Gap of an Ising-like XXZ ferromagnet on the square lattice with diagonals

Spins ½ sit on the square lattice with diagonals (each site has 4 axial bonds and 4 diagonal bonds). H sums a term h over the bonds: P + (3/2)Q on axial bonds and P + Q on diagonal bonds, where P projects on |↑↑⟩ − |↓↓⟩ and Q on the singlet. Bound the least nonzero level Δ in the limit of large tori.

All bounds are rounded outwards (lower ones down, upper ones up). The percentage width comes from the printed bounds.

In Pauli matrices, h = 5/8 − (5/8)XX′ − (1/8)YY′ − (1/8)ZZ′ on axial bonds and h = 1/2 − (1/2)XX′ on diagonal bonds. The two uniform products of |↑⟩ ± |↓⟩ have zero energy, and overlap by 0 per site.

Upper bounds. Call one ground state's spin 0 and the orthogonal spin 1. Then h on axial bonds gives 01 the energy 5/4, with amplitude −1/4 for 01 ↔ 10; h on diagonal bonds gives 01 the energy 1, with amplitude 0 for 01 ↔ 10. Waves of a few flips become orthogonal to both ground states on large tori. One flip spread evenly over all sites costs 4 × 1 + 4 × 1 = 8.

Lower bounds come from H² ≥ γH. In H², products of disjoint bonds are ≥ 0, and adjacent ones obey {h,h′} ≥ −c(h + h′), with c set by the worse parity sector of three spins:
axial then axial, on ↑↑↑, ↓↓↑, ↓↑↓, ↑↓↓: h + h′ = [[4,−2,0,−2], [−2,5,−3,0], [0,−3,6,−3], [−2,0,−3,5]]/4, {h,h′} = [[8,−10,12,−10], [−10,12,−15,13], [12,−15,18,−15], [−10,13,−15,12]]/16, c = 1/20
axial then diagonal, on ↑↑↑, ↓↓↑, ↓↑↓, ↑↓↓: h + h′ = [[4,−2,0,−2], [−2,4,−2,0], [0,−2,5,−3], [−2,0,−3,5]]/4, {h,h′} = [[4,−4,5,−5], [−4,4,−5,5], [5,−5,6,−6], [−5,5,−6,6]]/8, c = (−12 + √155)/22 ≤ 0.021
diagonal then diagonal, on ↑↑↑, ↓↓↑, ↓↑↓, ↑↓↓: h + h′ = [[2,−1,0,−1], [−1,2,−1,0], [0,−1,2,−1], [−1,0,−1,2]]/2, {h,h′} = [[1,−1,1,−1], [−1,1,−1,1], [1,−1,1,−1], [−1,1,−1,1]]/2, c = 0
Also h ≤ h² ≤ (3/2)h on axial bonds and h² = h on diagonal bonds. So the weakest bonds, the axial ones, are left with γ = 1 − 6 × 0.05 − 8 × 0.021, and Δ ≥ 0.532.

Knabe's argument squares the star of bonds at each site, which counts each adjacent pair once and each h² twice. The star of 8 has gap ≥ 0.999. Then the weakest bonds, the axial ones, are left with γ = 0.999 + 0.999 − 3/2, and Δ ≥ 0.498.
The triangles of bonds have gap 2. Square each instead, correct the count of h², and pay c for the adjacent pairs left over. Then the weakest bonds, the diagonal ones, are left with γ = 2 × 2 − 1 − 4 × 0.021 − 6 × 0, and Δ ≥ 2.916.

A semidefinite program instead splits H² − γH, sharing out its nearby products and each P and Q among clusters so that every cluster's operator is ≥ 0:
clusters added | shapes so far | unknown weights | Δ ≥ | seconds
three connected sites | 5 | 14 | 4.01 | 0.05
a site with its neighbours and all their mutual bonds | 6 | 53 | 7.99999 | 6

So 7.99999 ≤ Δ ≤ 8, a width of under 0.001% of the upper bound.